Casimir bounds for Fe₈ as a fan of 6 triangles

All 8 sites are Fe³⁺ (s = 5/2). H = Σ J Sᵢ·Sⱼ over 13 bonds (model values, cm⁻¹):
J = 40 on 1–8, 2–8, 3–8, 4–8, 5–8, 6–8, 7–8
J = 10 on 1–2, 2–3, 3–4, 4–5, 5–6, 6–7
Bound E₀, the lowest of its 1,679,616 energies, by splitting H into solvable pieces.

Bounds are rounded outwards (lower ones down, upper ones up). Gaps, the slack and its shares come from the printed numbers.

If H is a sum of pieces, E₀ is at least the sum of their lowest eigenvalues. S(A) sums the spins on the sites A, so S(A)² = Σ s(s+1) + 2Σ Sᵢ·Sⱼ. Two such spins of sizes a and b, coupled to c (written a ⊗ b → c), have S(A)·S(B) = [c(c+1) − a(a+1) − b(b+1)]/2. Images are under (1 7)(2 6)(3 5).

Minimizing each bond, E₀ ≥ −6×10×(5/2)×(5/2 + 1) − 7×40×(5/2)×(5/2 + 1) = −2975. That would need S₈·S(1…7) = −7×8.75 = −61.25, below its minimum −46.25.

A star is a site with some of its neighbours. A linear program shares the couplings among stars:
  40 S₈·S(1…7) ≥ −40×(5/2)×(35/2 + 1) = −1850
  10 S₂·S(1,3) ≥ −10×(5/2)×(5 + 1) = −150; likewise S₆·S(5,7)
  10 S₄·S(3,5) ≥ −10×(5/2)×(5 + 1) = −150
So E₀ ≥ −1850 − 2×150 − 150 = −2300. No weights do better: ⟨Sᵢ·Sⱼ⟩ = −7.5 on 1–2, 1–8, 2–3, 3–4, 4–5, 5–6, 6–7, 7–8; −6.25 on 2–8, 3–8, 4–8, 5–8, 6–8 obeys all such inequalities at this energy. But it makes S(1,2,8)² = 26.25 + 2×(−2×7.5 − 6.25) = −16.25, below its minimum 0.75.

Adding triangles:
  10 S₈·S(1,2,3,5,6,7) ≥ −10×(5/2)×(15 + 1) = −400
  10 S₈·S(1,2,3,4,7) ≥ −10×(5/2)×(25/2 + 1) = −337.5; likewise S₈·S(1,4,5,6,7)
  5 S(1,2,8)² ≥ 5×(1/2)×(3/2) = 3.75; likewise S(6,7,8)²
  5 S(2,3,8)² ≥ 5×(1/2)×(3/2) = 3.75; likewise S(5,6,8)²
  5 S(3,4,8)² ≥ 5×(1/2)×(3/2) = 3.75; likewise S(4,5,8)²
Pairs in several pieces get their full J: 4×10 = 40 on 1–8, 2–8, 3–8, 4–8 (and pairs equivalent by symmetry). Subtract the squares' s(s+1) terms, 90×8.75 = 787.5. So E₀ ≥ −400 − 2×337.5 + 2×3.75 + 2×3.75 + 2×3.75 − 787.5 = −1840. Bicliques such as S(1,3)·S(2,8) gain nothing.

S(A)², S(B)² and S(A)·S(B) commute, so mixed pieces are solvable too, bonded or not:
  40 S₈·S(1…7) + 3 S(1…7)² is least at 5/2 ⊗ 33/2 → 14: 40×(−43.75) + 3×288.75 = −883.75
  −6 S(1,2)·S(4,5) + 2 S(1,2)² + 2 S(4,5)² is least at 5 ⊗ 5 → 10: −6×25 + 2×30 + 2×30 = −30 [2 images]
  −6 S₁·S₃ ≥ −6×(5/2)×(5/2) = −37.5; likewise S₅·S₇
  −6 S₁·S₆ ≥ −6×(5/2)×(5/2) = −37.5; likewise S₂·S₇
  −6 S₁·S₇ ≥ −6×(5/2)×(5/2) = −37.5
  4 S₂·S₃ ≥ −4×(5/2)×(5/2 + 1) = −35; likewise S₅·S₆
  −6 S₂·S₆ ≥ −6×(5/2)×(5/2) = −37.5
  −6 S₃·S₅ ≥ −6×(5/2)×(5/2) = −37.5
Pairs in several pieces get their full J: 6 + 4 = 10 on 1–2, 2–3, 3–4; 6 − 6 = 0 on 1–3, 1–4, 1–5, 1–6, 1–7, 2–4, 2–5, 2–6, 3–5 (and pairs equivalent by symmetry). Subtract the squares' s(s+1) terms, 37×8.75 = 323.75. So E₀ ≥ −883.75 − 2×30 − 2×37.5 − 2×37.5 − 37.5 − 2×35 − 37.5 − 37.5 − 323.75 = −1600.

Any state's mean energy bounds E₀ from above. A collinear state with 8 down frustrates 1–2, 2–3, 3–4, 4–5, 5–6, 6–7 and gives −7×250 + 6×62.5 = −1375. In a coupled state Sᵢ acts as gᵢS(A) (projection theorem), with g = 1 at first. Joining A to B adds the energy K times the product S(A)·S(B), where K = Σ J gᵢgⱼ over the bonds between them:
  Align S(1…7) to 35/2: g = 1/7, inner bonds 6×10×6.25 = 375.
  S(1…7) with S₈, 35/2 ⊗ 5/2 → 15: product (240 − 323.75 − 8.75)/2 = −46.25, K = 7×40×(1/7) = 40, energy −1850.
So E₀ ≤ 375 − 1850 = −1475, with S = 15.

method | certified E₀ | relative gap to −1475.0
13 bonds | ≥ −2975.0 | 102%
+ 142 stars | ≥ −2300.0 | 56%
+ 6 triangles | ≥ −1840.0 | 25%
+ 5 bicliques | ≥ −1840.0 | 25%
12 pieces as above | ≥ −1600.0 | 8.5%
best mixed pieces found (0.1 s) | ≥ −1475.001 | <0.001%
SDP, ⟨O†O⟩ ≥ 0 for O linear in the spins (16 moments, <0.1 s) | ≥ −1925.1 | 31%
SDP, O quadratic (230 moments, 0.1 s) | ≥ −1475.014 | <0.001%
collinear | ≤ −1375.0 | 6.8%
coupled | ≤ −1475.0 | 0
matrix-product state (6 multiplets kept, S = 15, 0.7 s) | ≤ −1474.999 | <0.001%

Uncertified ⟨Sᵢ·Sⱼ⟩, averaged over images, in the matrix-product state (coupled state in brackets): 6.25 (6.25) on 1–2, −6.61 (−6.61) on 1–8, 6.25 (6.25) on 2–3, −6.61 (−6.61) on 2–8, 6.25 (6.25) on 3–4, −6.61 (−6.61) on 3–8, −6.61 (−6.61) on 4–8. The last split's slack, −1475 + 1600 = 125, divides among its pieces by how far their means in that state (from unrounded correlations) exceed their minima:
piece | mean | minimum | share with images
4 S₂·S₃ | 25 | −35 | 96%
40 S₈·S(1…7) + 3 S(1…7)² | −878.8 | −883.75 | 4%
−6 S(1,2)·S(4,5) + 2 S(1,2)² + 2 S(4,5)² | −30 | −30 | 0%
−6 S₁·S₃ | −37.5 | −37.5 | 0%
−6 S₁·S₆ | −37.5 | −37.5 | 0%
−6 S₁·S₇ | −37.5 | −37.5 | 0%
−6 S₂·S₆ | −37.5 | −37.5 | 0%
−6 S₃·S₅ | −37.5 | −37.5 | 0%